Proving Temple's hypothesis for ¹Σ⁺, ³Σ⁺ and ³Π in CH⁵⁺ at R = 2.5 bohr

Two electrons move in the continuum around fixed nuclei: C and H are a distance R apart, where R = 2.5. In atomic units Ĥ = h₁ + h₂ + 1/r₁₂, with h = −∇²/2 − 6/r_C − 1/r_H. Energies omit the nuclear repulsion, 6/2.5 = 2.4. The point group is C∞v, of whose rotations about the z axis only multiples of 45° are used to sort the states. In each of the sectors ¹Σ⁺ (totally symmetric), ³Σ⁺ and ³Π (transforming like x), the levels are E₀ ≤ E₁ ≤ …, with each multiplet counted once. How much repulsion must a bound on E₁ keep for Temple's inequality to bound E₀?

Bounds are rounded outwards (lower ones and ρ down, upper ones up). Gaps and widths come from the printed numbers, and the gaps are rounded up.

For a normalized ψ of K symmetrized correlated Gaussians, λ = ⟨Ĥ⟩ is an upper bound and r = (Ĥ − λ)ψ is the residual. If λ < ρ ≤ E₁, then (Ĥ − E₀)(Ĥ − ρ) ≥ 0, which gives Temple's E₀ ≥ λ − ‖r‖²/(ρ − λ). Even with half its kinetic energy, h is certified to stay above −38. So with T the electrons' kinetic energy and any s > 0, Ĥ + c ≥ (T + s)/2 for c = 76 + s/2. Dividing the product by Ĥ + c discounts the residual's short wavelengths, and gives the weighted bound E₀ ≥ λ − μ(ρ + c)/(ρ − λ) for a certified μ ≥ 2⟨r|(T + s)⁻¹|r⟩. Both norms are rounded up far enough to cover the rounding of λ.

The states of h below −2.1 are counted by the eigenvalues above 1 of its Birman–Schwinger kernel. Expanding that in 1300 Sturmians, with a bound on the rest, shows that eigenvalue number 15 is at most 0.945, so there are only 14: 6×σ + 3×π + δ. Gaussian orbitals |i⟩ approximate those, and 5×σ + 3×π + δ more, marked °, allow for correlation. Bounds on their residuals prove h ≥ Σ eᵢ|i⟩⟨i| − 2.1(1 − P), where P projects on all 27. These are the main ones used below, with their radius about the centre of charge, their mean inverse distance from each kind of centre (which shows where they sit) and their e:

orbital | √⟨r²⟩ | ⟨1/r_C⟩ | ⟨1/r_H⟩ | e
1σ | 0.459 | 6.00 | 0.40 | −18.402
2σ | 0.874 | 1.48 | 0.50 | −4.998
1π | 0.972 | 1.50 | 0.39 | −4.891
3σ | 1.22 | 1.51 | 0.33 | −4.831
4σ | 2.0 | 0.61 | 1.12 | −2.895
2π | 1.8 | 0.67 | 0.49 | −2.470
3π | 2.2 | 0.68 | 0.29 | −2.291
6σ | 2.5 | 0.68 | 0.25 | −2.249
7σ° | 1.4 | 1.36 | 0.59 | −1.416
8σ° | 1.8 | 1.46 | 0.33 | −0.418

Without repulsion a configuration has its bare energy, the sum of its e. A state with an electron outside P is only known to lie above −18.402 − 2.1 = −20.502, a ceiling on every bound from these orbitals. Bazley's projection restores part of the repulsion: by Cauchy–Schwarz, 1/r₁₂ is at least the operator that is (Q r₁₂ Q)⁻¹ on a set Q of configurations and 0 elsewhere, so that replacement lowers every level. A bound is set either by an eigenvalue of the matrix inside Q or by something left outside. Q starts from the lowest two configurations. Each later step adds the lowest one outside if that holds the bound down, and otherwise the one that gains most at that step. The first few give a certificate: with their bare energies D on a diagonal and a rounded matrix M ≥ Q r₁₂ Q, completing squares in D + M⁻¹ − x leaves as many negative ones as there are eigenvalues below x. That is done with the exact M⁻¹ and shown rounded, without terms under 0.0005, and rounding M and x can leave it a little below the table's row for the same configurations. The conclusions use each table's last row, and not these short certificates. Each table also shows how far below λ the two bounds on E₀ fall with that ρ, rounded up.

¹Σ⁺ has 11·12/2 (σ⊗σ) + 6·7/2 (π⊗π) + 2·3/2 (δ⊗δ) = 90 configurations. With K = 64 (3.4 s), λ = −33.2063618, ‖r‖² = 8.34, s = 20, c = 86 and μ = 5.58×10⁻⁶.

added to Q | its bare energy | ρ set by | ρ | ρ − λ | Temple gap | weighted gap
nothing |  | 1σ 2σ | −23.400 | 9.8063618 | 0.851 | 0.0000357
(1σ)² | −18.402 − 18.402 = −36.804 | 1σ 2σ | −23.400 | 9.8063618 | 0.851 | 0.0000357
1σ 2σ | −18.402 − 4.998 = −23.400 | 1σ 3σ | −23.233 | 9.9733618 | 0.837 | 0.0000352
1σ 3σ | −18.402 − 4.831 = −23.233 | Q's matrix | −22.348 | 10.8583618 | 0.769 | 0.0000328
1σ 7σ° | −18.402 − 1.416 = −19.818 | Q's matrix | −22.325 | 10.8813618 | 0.767 | 0.0000327
1σ 4σ | −18.402 − 2.895 = −21.297 | Q's matrix | −22.297 | 10.9093618 | 0.765 | 0.0000326
1σ 8σ° | −18.402 − 0.418 = −18.820 | Q's matrix | −22.275 | 10.9313618 | 0.763 | 0.0000326
all 90 |  | Q's matrix | −22.130 | 11.0763618 | 0.753 | 0.0000322

Dropping the repulsion already gives ρ > λ. For the first three, with x = −22.349:

rows of M | rows of M⁻¹, to four decimals | diagonal of D + M⁻¹ − x
0.365  −0.070  0.080 | 2.8246  0.1891  −0.2217 | −11.6304
−0.070  0.945  −0.086 | 0.1891  1.0797  0.0822 | 0.0287
0.080  −0.086  0.946 | −0.2217  0.0822  1.0833 | 0.1993

The quadratic form is about −11.630(v₁ − 0.016v₂ + 0.019v₃)² + 0.204(v₃ + 0.386v₂)² + 0.0014v₂². Outside Q nothing is below 1σ 4σ at −21.297, so E₁ ≥ −22.349, against the table's −22.348.

³Σ⁺ has 11·10/2 (σ⊗σ) + 6·5/2 (π⊗π) + 2·1/2 (δ⊗δ) = 71 configurations. With K = 128 (8.6 s), λ = −22.26906, ‖r‖² = 8.40, s = 20, c = 86 and μ = 2.20×10⁻⁵.

added to Q | its bare energy | ρ set by | ρ | ρ − λ | Temple gap | weighted gap
nothing |  | 1σ 3σ | −23.233 | −0.96394 | no bound | no bound
1σ 2σ | −18.402 − 4.998 = −23.400 | Q's matrix | −22.376 | −0.10694 | no bound | no bound
1σ 3σ | −18.402 − 4.831 = −23.233 | Q's matrix | −22.172 | 0.09706 | 86.6 | 0.01447
1σ 6σ | −18.402 − 2.249 = −20.651 | Q's matrix | −22.144 | 0.12506 | 67.2 | 0.01124
1σ 8σ° | −18.402 − 0.418 = −18.820 | Q's matrix | −22.109 | 0.16006 | 52.5 | 0.00879
1σ 7σ° | −18.402 − 1.416 = −19.818 | Q's matrix | −22.100 | 0.16906 | 49.7 | 0.00832
1σ 4σ | −18.402 − 2.895 = −21.297 | Q's matrix | −22.092 | 0.17706 | 47.5 | 0.00795
all 71 |  | Q's matrix | −22.027 | 0.24206 | 34.8 | 0.00582

In this order it takes two configurations to lift ρ above λ. For the first three, with x = −22.146:

rows of M | rows of M⁻¹, to four decimals | diagonal of D + M⁻¹ − x
0.977  −0.071  −0.012 | 1.0295  0.0795  0.0161 | −0.2245
−0.071  0.975  −0.272 | 0.0795  1.0701  0.1387 | −0.0169
−0.012  −0.272  2.106 | 0.0161  0.1387  0.4928 | 1.9878

The quadratic form is about 1.988(v₃ + 0.008v₁ + 0.070v₂)² − 0.225(v₁ − 0.349v₂)² + 0.0008v₂². Outside Q nothing is below 1σ 4σ at −21.297, so E₁ ≥ −22.146, against the table's −22.144.

³Π has 11·6 (σ⊗π) + 6·2 (π⊗δ) = 78 configurations. With K = 128 (10 s), λ = −22.00972, ‖r‖² = 6.52, s = 20, c = 86 and μ = 5.44×10⁻⁵. This ψ also reaches ³Φ, which Bazley's bound puts above −20.502.

added to Q | its bare energy | ρ set by | ρ | ρ − λ | Temple gap | weighted gap
nothing |  | 1σ 2π | −20.872 | 1.13772 | 5.74 | 0.00312
1σ 1π | −18.402 − 4.891 = −23.293 | 1σ 2π | −20.872 | 1.13772 | 5.74 | 0.00312
1σ 2π | −18.402 − 2.470 = −20.872 | 1σ 3π | −20.693 | 1.31672 | 4.96 | 0.00270
1σ 3π | −18.402 − 2.291 = −20.693 | ceiling | −20.502 | 1.50772 | 4.33 | 0.00237

Dropping the repulsion already gives ρ > λ. For the first three, with x = −20.326:

rows of M | rows of M⁻¹, to four decimals | diagonal of D + M⁻¹ − x
0.896  −0.162  −0.224 | 1.1642  0.0910  0.1266 | −1.8028
−0.162  1.867  0.148 | 0.0910  0.5460  −0.0309 | 0.0000
−0.224  0.148  1.953 | 0.1266  −0.0309  0.5289 | 0.1619

The quadratic form is about −1.803(v₁ − 0.050v₂ − 0.070v₃)² + 0.171(v₃ − 0.144v₂)² + 0.0010v₂². Outside Q nothing is below the ceiling at −20.502, so E₁ ≥ −20.502.

Below, E₀ is enclosed by λ and the smallest gap. Separate Ritz calculations bound E₁ from above. The width of E₀'s enclosure is given relative to the ionization energy (the ion's ground energy, from a separate trial function, less this level's upper bound: −18.400 + 33.206 = 14.806 for ¹Σ⁺, −18.400 + 22.269 = 3.869 for ³Σ⁺, −18.400 + 22.009 = 3.609 for ³Π).

sector | leading configurations of E₀ → E₁ (uncertified) | E₀ | width | E₁ | E₁ − E₀
¹Σ⁺ | (1σ)² (99%) → 1σ 2σ (87%) | [−33.2063940, −33.2063618] | 0.00022% | [−22.13, −22.087] | [11.076, 11.120]
³Σ⁺ | 1σ 2σ (81%) → 1σ 3σ (81%) | [−22.27488, −22.26906] | 0.15% | [−22.027, −22.011] | [0.242, 0.264]
³Π | 1σ 1π (97%) → not identified | [−22.01209, −22.00972] | 0.066% | [−20.502, −20.219] | [1.507, 1.794]

The second Ritz value of ψ's Gaussians, −21.632 in ¹Σ⁺, −22.002 in ³Σ⁺ and −20.182 in ³Π, is above E₁ and would be a false ρ. The lowest triplet is ³Σ⁺, as the same methods give ³Π ≥ −22.01209 and at least −20.502 in every other sector.